An electron in a layer with a Coulomb-like wall potential and an electric field: local-energy bounds

In effective atomic units, H = −½ d²/dz² − 0.5/z − 0.005z acts in the 1D continuum region 0 < z < 10, with ψ = 0 on both walls. The electric force is 0.005, towards the right wall. Bound E, the lowest level, from both sides.

Bounds, including intermediate ones, are rounded outwards (lower ones down, upper ones up). Gaps and shortfalls come from the printed numbers.

The term −0.005z is at least −0.05. Removing the wall at z = 10 lowers every level, to the Coulomb level n = 1, so E ≥ −0.5²/(2·1²) − 0.05 = −0.1750. The tangent 0.5/z ≤ (1/8)/z² + 1/2 turns the empty cavity's Bessel order 1/2 into 0. That function's first positive zero exceeds 2.404, so E ≥ 2.404²/200 − 1/2 − 0.05 ≥ −0.5212.

Put z = 10x and write ψ = f(x). On 0 < x < 1,
  Hf = [−x f″ − (10 + 10x²)f]/(200x).
The boundary conditions are f(0) = 0 and f(1) = 0. If f > 0 inside, E lies between the extremes of the local energy e = Hf/f (Barta). For e to stay finite, f needs f″(0) = −10f′(0) and f″(1) = 0.

For f = a₀ + a₁x + a₂x² + a₃x³ + a₄x⁴ that means a₀ = 0, 5a₁ + a₂ = 0, a₀ + a₁ + a₂ + a₃ + a₄ = 0 and a₂ + 3a₃ + 6a₄ = 0, so f = 3x − 15x² + 19x³ − 7x⁴ = x(1 − x)(3 − 12x + 7x²). It has a zero between 0 and 1/2, since f(1/2) = −5/16, and gives no bound.

Degree 8 allows:
  f = x(1 − x)(14 − 56x + 119x² − 156x³ + 126x⁴ − 57x⁵ + 11x⁶) = 14x − 70x² + 175x³ − 275x⁴ + 282x⁵ − 183x⁶ + 68x⁷ − 11x⁸,
  f′ = 14 − 140x + 525x² − 1100x³ + 1410x⁴ − 1098x⁵ + 476x⁶ − 88x⁷,
  f″ = −140 + 1050x − 3300x² + 5640x³ − 5490x⁴ + 2856x⁵ − 616x⁶,
  200x·Hf = −350x² + 1410x³ − 2190x⁴ + 920x⁵ + 1724x⁶ − 2884x⁷ + 1940x⁸ − 680x⁹ + 110x¹⁰,
  e = (−175 + 530x − 565x² − 105x³ + 757x⁴ − 685x⁵ + 285x⁶ − 55x⁷)/(1400 − 5600x + 11900x² − 15600x³ + 12600x⁴ − 5700x⁵ + 1100x⁶).
Expand both polynomials in x^j(1 − x)^(7 − j):
j | numerator | denominator | ratio
0 | −175 | 1400 | −0.1250
1 | −695 | 4200 | −0.1655
2 | −1060 | 7700 | −0.1377
3 | −1105 | 8900 | −0.1242
4 | −838 | 6200 | −0.1352
5 | −419 | 2900 | −0.1445
6 | −104 | 800 | −0.1300
7 | −13 | 100 | −0.1300
The denominators are positive, so f has no other zero and e is a weighted mean of the ratios. Rows 1 and 3, rounded outwards, prove −0.1655 ≤ E ≤ −0.1241. Subdivision sharpens that to −0.1419 ≤ E ≤ −0.1250, with e least near x = 0.27.

Degree 10 does better:
  f = x(1 − x)(43 − 172x + 385x² − 599x³ + 690x⁴ − 579x⁵ + 332x⁶ − 115x⁷ + 18x⁸) = 43x − 215x² + 557x³ − 984x⁴ + 1289x⁵ − 1269x⁶ + 911x⁷ − 447x⁸ + 133x⁹ − 18x¹⁰,
  f′ = 43 − 430x + 1671x² − 3936x³ + 6445x⁴ − 7614x⁵ + 6377x⁶ − 3576x⁷ + 1197x⁸ − 180x⁹,
  f″ = −430 + 3342x − 11808x² + 25780x³ − 38070x⁴ + 38262x⁵ − 25032x⁶ + 9576x⁷ − 1620x⁸,
  200x·Hf = −1192x² + 5808x³ − 13790x⁴ + 19610x⁵ − 15732x⁶ + 3032x⁷ + 7584x⁸ − 8820x⁹ + 4650x¹⁰ − 1330x¹¹ + 180x¹²,
  e = (−596 + 2308x − 4587x² + 5218x³ − 2648x⁴ − 1132x⁵ + 2660x⁶ − 1750x⁷ + 575x⁸ − 90x⁹)/(4300 − 17200x + 38500x² − 59900x³ + 69000x⁴ − 57900x⁵ + 33200x⁶ − 11500x⁷ + 1800x⁸).
Expand both polynomials in x^j(1 − x)^(9 − j):
j | numerator | denominator | ratio
0 | −596 | 4300 | −0.13860
1 | −3056 | 21500 | −0.14214
2 | −7579 | 55700 | −0.13607
3 | −12331 | 89200 | −0.13824
4 | −13515 | 96700 | −0.13976
5 | −10183 | 73900 | −0.13779
6 | −5349 | 39100 | −0.13680
7 | −1931 | 13900 | −0.13892
8 | −414 | 3000 | −0.13800
9 | −42 | 300 | −0.14000
Rows 1 and 2, rounded outwards, prove −0.14214 ≤ E ≤ −0.13606. Subdivision sharpens that to −0.14000 ≤ E ≤ −0.13809, with e least at x = 1.

The next level is Δ ≈ 0.147 higher. Polynomials fitted to flatten e about a numerical solution's energy, checked exactly, give:
degree | lower | upper | gap/Δ | seconds
6 | −0.179 | −0.079 | 0.68 | 0.008
8 | −0.1415 | −0.1351 | 0.044 | 0.01
10 | −0.13902 | −0.13875 | 0.0018 | 0.01
12 | −0.1388889 | −0.1388822 | 4.6e-5 | 0.02
15 | −0.138885575 | −0.138885558 | 1.2e-7 | 0.04

At E ≈ −0.1389 the eigenfunction's series begins x − 5x² + 13.0x³ − 23.2x⁴ + 32.1x⁵, and f/43 begins x − 5x² + 13.0x³ − 22.9x⁴ + 30.0x⁵. The printed f of degree 10 has ⟨z⟩ ≈ 3.046, against 3.038 for the eigenfunction (both uncertified). Its bounds are 0.013 Δ apart, while its mean energy is only 7.4e-6 Δ above E (from unrounded values). The comparison bounds fall short of the best upper bound by 0.25 Δ (free atom) and 2.6 Δ (inverse-square tangent).

Local-energy bounds on the same level as the outer wall moves:
outer wall's z | lower | upper
7 | −0.12883 | −0.12882
9 | −0.13735 | −0.13734
10 | −0.13889 | −0.13888
13 | −0.14043 | −0.14042